Frustrating spins 1 on a three-bladed propeller of triangles

All 7 sites have spin s = 1. H = Σ J Sᵢ·Sⱼ over 9 bonds:
J = 1 on 1–2, 1–3, 1–4, 1–5, 1–7, 6–7
J = x on 1–6, 2–3, 4–5
As x rises from 0, bound the first point x* at which the ground state's total spin changes.

Bounds are rounded outwards (lower ones down, upper ones up), and the intercepts and slopes of the states' lines are rounded up. Percentages come from the printed bounds.

Write H = A + xB. For x ≤ 0, Lieb–Mattis applies to the sublattices {1,6} and {2,3,4,5,7}, of spins 2×1 = 2 and 5×1 = 5, so S = 3. Let E be the lowest energy with S = 3, and F that of the other 7 sectors. Certified diagonalization (<0.1 s) gives, at x = 0:
S | multiplets | energy ≥ | slope ⟨B⟩ ≤
0 | 36 | −4.646 | −2.105
1 | 91 | −5.602 | −1.136
2 | 105 | −6.577 | 0.845
3 | 84 | −7.560 | 2.831
4 | 49 | −6.745 | 2.082
5 | 21 | −5.066 | 1.359
6 | 6 | −0.052 | 2.267
The one sector left out has energy ≥ 5.999.

Split B into solvable pieces:
  S₁·S₆ ≥ −1×(1 + 1) = −2
  S₂·S₃ ≥ −1×(1 + 1) = −2; likewise S₄·S₅
So B ≥ −2 − 2×2 = −6. By Weyl, F ≥ −6.745 − 6x while E's state at x = 0 gives E ≤ −7.559 + 2.831x, so x* ≥ 0.814/8.831 ≥ 0.0921.

E and F are concave, so they lie above their chords and below their states' lines ⟨A⟩ + x⟨B⟩. The spin holds while one of E's lines is under F's chords, and has changed once one of F's lines is under E's chords. A coarse scan first finds the spin changed at x = 0.5, so start there.
x = 0.5: E ≥ −6.185 with line −7.5 + 2.633x, and F ≥ −6.206 (S = 1) with line −5.547 − 1.316x.
  −7.5 + 2.633x minus F's chord is −0.755 at 0 and 0.0225 at 0.5, so x* ≥ 0.5×0.755/0.7775 ≥ 0.4855.
  −5.547 − 1.316x minus E's chord is 2.013 at 0 and −0.02 at 0.5, so x* ≤ 0.5×2.013/2.033 ≤ 0.4951.
x = 0.49: E ≥ −6.2111 with line −7.5042 + 2.6392x, and F ≥ −6.1995 (S = 2) with line −6.5224 + 0.6594x.
  [0, 0.49] is safe: at worst, at 0.49, −6.210 < −6.200.
  −7.5042 + 2.6392x minus F's chord is −0.011492 at 0.49 and 0.0214 at 0.5, so x* ≥ 0.49 + 0.01×0.011492/0.032892 ≥ 0.4934.
  −5.547 − 1.316x minus E's chord is 0.01926 at 0.49 and −0.02 at 0.5, so x* ≤ 0.49 + 0.01×0.01926/0.03926 ≤ 0.4950.

So 0.4934 ≤ x* ≤ 0.4950. The width is 0.32% of the lower end, and Weyl's bound reached 19% of that end. To first order in x, S = 1 would cross at (−5.602 + 7.56)/(2.831 + 1.136) ≈ 0.494. Classical spins start to cant near 0.500. Further diagonalization finds a ground state with S = 1 at x = 0.496 and 0.5; S = 0, 1 or 2 (tied to rounding) at x = 1; S = 0 at x = 1.5; S = 0 or 1 (tied to rounding) at x = 2; S = 1 at x = 3, 5 and 10.